A two-dimensional donor in a disc with a magnetic field and a Neumann wall: local-energy bounds

In effective atomic units, H = ½(−i∇ + A)² − 2/r acts in the 2D continuum region r < 1.5, with ∂ψ/∂r = 0 at r = 1.5. The vector potential A_φ = ½r describes a uniform field B = 1. States go as e^(imφ). Bound E, the lowest level with m = 0, from both sides. Levels are counted within that sector.

Bounds are rounded outwards (lower ones down, upper ones up). Gaps come from the printed numbers.

Here ½(m/r + A_φ)² = 0.125r².

Put r = 1.5x and write the radial function as f(x). On 0 < x < 1,
  Hf = [−64x f″ − 64f′ − (384 − 81x³)f]/(288x).
The boundary condition is f′(1) = 0. If f > 0 inside, E lies between the extremes of the local energy e = Hf/f (Barta). For e to stay finite, f needs f′(0) = −6f(0) (the cusp).

For f = a₀ + a₁x + a₂x² that means 6a₀ + a₁ = 0 and a₁ + 2a₂ = 0, so f = 1 − 6x + 3x². It has a zero between 0 and 1/2, since f(1/2) = −5/4, and gives no bound.

Degree 7 allows:
  f = 186 − 1116x + 3168x² − 5383x³ + 5778x⁴ − 3846x⁵ + 1451x⁶ − 237x⁷,
  f′ = −1116 + 6336x − 16149x² + 23112x³ − 19230x⁴ + 8706x⁵ − 1659x⁶,
  f″ = 6336 − 32298x + 69336x² − 76920x³ + 43530x⁴ − 9954x⁵,
  288x·Hf = −382464x + 1884096x² − 3834534x³ + 3844452x⁴ − 1609632x⁵ − 249975x⁶ + 559026x⁷ − 311526x⁸ + 117531x⁹ − 19197x¹⁰,
  e = (−127488 + 628032x − 1278178x² + 1281484x³ − 536544x⁴ − 83325x⁵ + 186342x⁶ − 103842x⁷ + 39177x⁸ − 6399x⁹)/(17856 − 107136x + 304128x² − 516768x³ + 554688x⁴ − 369216x⁵ + 139296x⁶ − 22752x⁷).
Expand both polynomials in x^j(1 − x)^(9 − j):
j | numerator | denominator | ratio
0 | −127488 | 17856 | −7.14
1 | −519360 | 53568 | −9.70
2 | −843490 | 89856 | −9.39
3 | −789858 | 112224 | −7.04
4 | −583074 | 91008 | −6.41
5 | −381263 | 47520 | −8.02
6 | −158148 | 18720 | −8.45
7 | −34356 | 4896 | −7.02
8 | −6979 | 864 | −8.08
9 | −741 | 96 | −7.72
The denominators are positive, so f has no other zero and e is a weighted mean of the ratios. Rows 1 and 4, rounded outwards, prove −9.70 ≤ E ≤ −6.40. Subdivision sharpens that to −8.48 ≤ E ≤ −7.13, with e least near x = 0.29.

The next level in the sector is Δ ≈ 6.92 higher. Polynomials fitted to flatten e about a numerical solution's energy, checked exactly, give:
degree | lower | upper | gap/Δ | seconds
4 | no bound | no bound | – | 0.003
6 | −8.8 | −6.7 | 0.30 | 0.01
8 | −8.04 | −7.92 | 0.017 | 0.01
10 | −7.9923 | −7.9890 | 4.8e-4 | 0.02
13 | −7.9907690 | −7.9907597 | 1.3e-6 | 0.02
16 | −7.990764342 | −7.990764328 | 2.0e-9 | 0.04

At E ≈ −7.991 the eigenfunction's series begins 1 − 6x + 18.0x² − 36.0x³ + 54.0x⁴ − 65.0x⁵, and f/186 begins 1 − 6x + 17.0x² − 28.9x³ + 31.1x⁴ − 20.7x⁵. The printed f of degree 7 has ⟨r⟩ ≈ 0.2460, against 0.2505 for the eigenfunction (both uncertified). Its bounds are 0.20 Δ apart, while its mean energy is only 6.6e-4 Δ above E (from unrounded values).

Local-energy bounds on the same level with ∂ψ/∂r = −σψ at r = 1.5:
σ | lower | upper
0 | −7.9908 | −7.9907
0.7 | −7.9900 | −7.9899
7 | −7.9878 | −7.9877
∞ (ψ = 0) | −7.9864 | −7.9863